Low levels of a Jaffe halo, bounded by tangent power laws

In the continuum in three dimensions, H = −½∇² + V(r) (ħ = 1, unit mass), with V(r) = −10 ln(1 + 1/r). A level (n,ℓ) has n radial nodes and angular momentum ℓ. Bound (0,0), (0,1), (1,0), (0,2), (0,3), (2,0), (1,2), (1,3) and (3,0), with errors relative to each level's binding energy.

Bounds are rounded outwards (lower ones down, upper ones up). Errors and gaps come from the printed numbers.

Here V′ = 10/(r(1 + r)) is positive, and V″ = −10(1 + 2r)/(r²(1 + r)²). If V is a convex function of h(r), each tangent c + a h lies below V and bounds every level from below, by min–max. Concavity gives upper bounds. Any contact radius t is valid. The tables round the best t, and give the tangent's a and c, the level in the potential a h, and the bound that results. Errors are measured from the middle of the node count's intervals, in the last table.

For h = −1/r, rV″ + 2V′ = 10/(r(1 + r)²) is positive, so V is convex in h. Then a = 10t/(1 + t) and c = 10/(1 + t) − 10 ln(1/t + 1). The Coulomb levels give E ≥ c − 0.5a²/N², with N = n + ℓ + 1. This is best where t³V′ = 10t²/(1 + t) equals N².
level | N | t | a | c | level of a h | lower | error
(0,0) | 1 | 0.37 | 2.7007 | −5.791 | −3.647 | −9.44 | 13%
(0,1) | 2 | 0.86 | 4.6237 | −2.338 | −2.672 | −5.01 | 6.8%
(1,0) | 2 | 0.86 | 4.6237 | −2.338 | −2.672 | −5.01 | 26%
(0,2) | 3 | 1.5 | 6.000 | −1.108 | −2.000 | −3.11 | 4.2%
(0,3) | 4 | 2.3 | 6.9697 | −0.5798 | −1.5180 | −2.098 | 2.7%
(2,0) | 3 | 1.5 | 6.000 | −1.108 | −2.000 | −3.11 | 31%
(1,2) | 4 | 2.3 | 6.970 | −0.580 | −1.518 | −2.10 | 9.6%
(1,3) | 5 | 3.3 | 7.6744 | −0.3213 | −1.1779 | −1.500 | 6.3%
(3,0) | 4 | 2.3 | 6.970 | −0.580 | −1.518 | −2.10 | 32%

For h = r², rV″ − V′ = −10(2 + 3r)/(r(1 + r)²) is negative, so V is concave in h. Then a = 5/(t²(1 + t)) and c = −10 ln(1/t + 1) − 5/(1 + t). The oscillator gives E ≤ c + M√(0.5a), with M = 4n + 2ℓ + 3. This is best where t³V′ = 10t²/(1 + t) equals 0.25M².
level | M | t | a | c | level of a h | upper | error
(0,0) | 3 | 0.6 | 8.681 | −12.933 | 6.250 | −6.68 | 20%
(0,1) | 5 | 1.16 | 1.720 | −8.532 | 4.637 | −3.89 | 17%
(1,0) | 7 | 1.88 | 0.4912 | −6.001 | 3.469 | −2.53 | 36%
(0,2) | 7 | 1.88 | 0.4912 | −6.001 | 3.469 | −2.53 | 15%
(0,3) | 9 | 2.8 | 0.1678 | −4.370 | 2.607 | −1.76 | 14%
(2,0) | 11 | 3.8 | 0.07214 | −3.378 | 2.089 | −1.28 | 46%
(1,2) | 11 | 3.8 | 0.07214 | −3.378 | 2.089 | −1.28 | 33%
(1,3) | 13 | 5.1 | 0.03151 | −2.610 | 1.632 | −0.97 | 31%
(3,0) | 15 | 6.5 | 0.01578 | −2.098 | 1.332 | −0.76 | 52%

For h = ln r, rV″ + V′ = −10/(1 + r)² is negative, so V is concave in h. Then a = 10/(1 + t) and c = −10 ln(t)/(1 + t) − 10 ln(1/t + 1). By scaling, E ≤ c + a[ε − ½ ln(2a)], where ε is a node-count bound for −∇² + ln r.
level | ε | t | a | c | level of a h | upper | error
(0,0) | 1.0444 | 0.47 | 6.8027 | −6.267 | −1.774 | −8.04 | 3.7%
(0,1) | 1.6412 | 0.99 | 5.025 | −6.931 | 2.449 | −4.48 | 4.5%
(1,0) | 1.8475 | 1.31 | 4.329 | −6.841 | 3.326 | −3.51 | 12%
(0,2) | 2.0134 | 1.65 | 3.774 | −6.628 | 3.784 | −2.84 | 4.8%
(0,3) | 2.2842 | 2.5 | 2.8571 | −5.9827 | 4.0363 | −1.946 | 4.7%
(2,0) | 2.2897 | 2.5 | 2.857 | −5.983 | 4.052 | −1.93 | 19%
(1,2) | 2.3875 | 2.9 | 2.564 | −5.693 | 4.026 | −1.66 | 13%
(1,3) | 2.5798 | 4 | 2.000 | −5.004 | 3.773 | −1.23 | 13%
(3,0) | 2.5958 | 4.1 | 1.961 | −4.949 | 3.750 | −1.19 | 25%

A validated node count gives the true levels. They are shown with the gap between the best bounds above, the uncertified mean radius, and the local power 1 + rV″/V′ there:
level | E between | envelope gap | ⟨r⟩ | power
(0,0) | −8.353 and −8.352 | 17% | 0.544 | −0.35
(0,1) | −4.692 and −4.691 | 11% | 1.08 | −0.52
(1,0) | −3.981 and −3.980 | 38% | 1.49 | −0.60
(0,2) | −2.985 and −2.984 | 9.0% | 1.76 | −0.64
(0,3) | −2.0429 and −2.0428 | 7.4% | 2.60 | −0.72
(2,0) | −2.382 and −2.381 | 50% | 2.73 | −0.73
(1,2) | −1.917 and −1.916 | 23% | 3.15 | −0.76
(1,3) | −1.4106 and −1.4105 | 19% | 4.24 | −0.81
(3,0) | −1.594 and −1.593 | 57% | 4.27 | −0.81

Of the eight steps between these levels in order of energy, the envelopes prove (0,0) < (0,1) and (1,0) < (0,2). Convexity in −1/r itself (Baumgartner–Grosse–Martin) puts (1,0) above (0,1) and (1,2) above (0,3), in fact by 0.71 and 0.13. Concavity in r² puts (1,0) below (0,2) and (2,0) below (1,2), in fact by 1.0 and 0.47.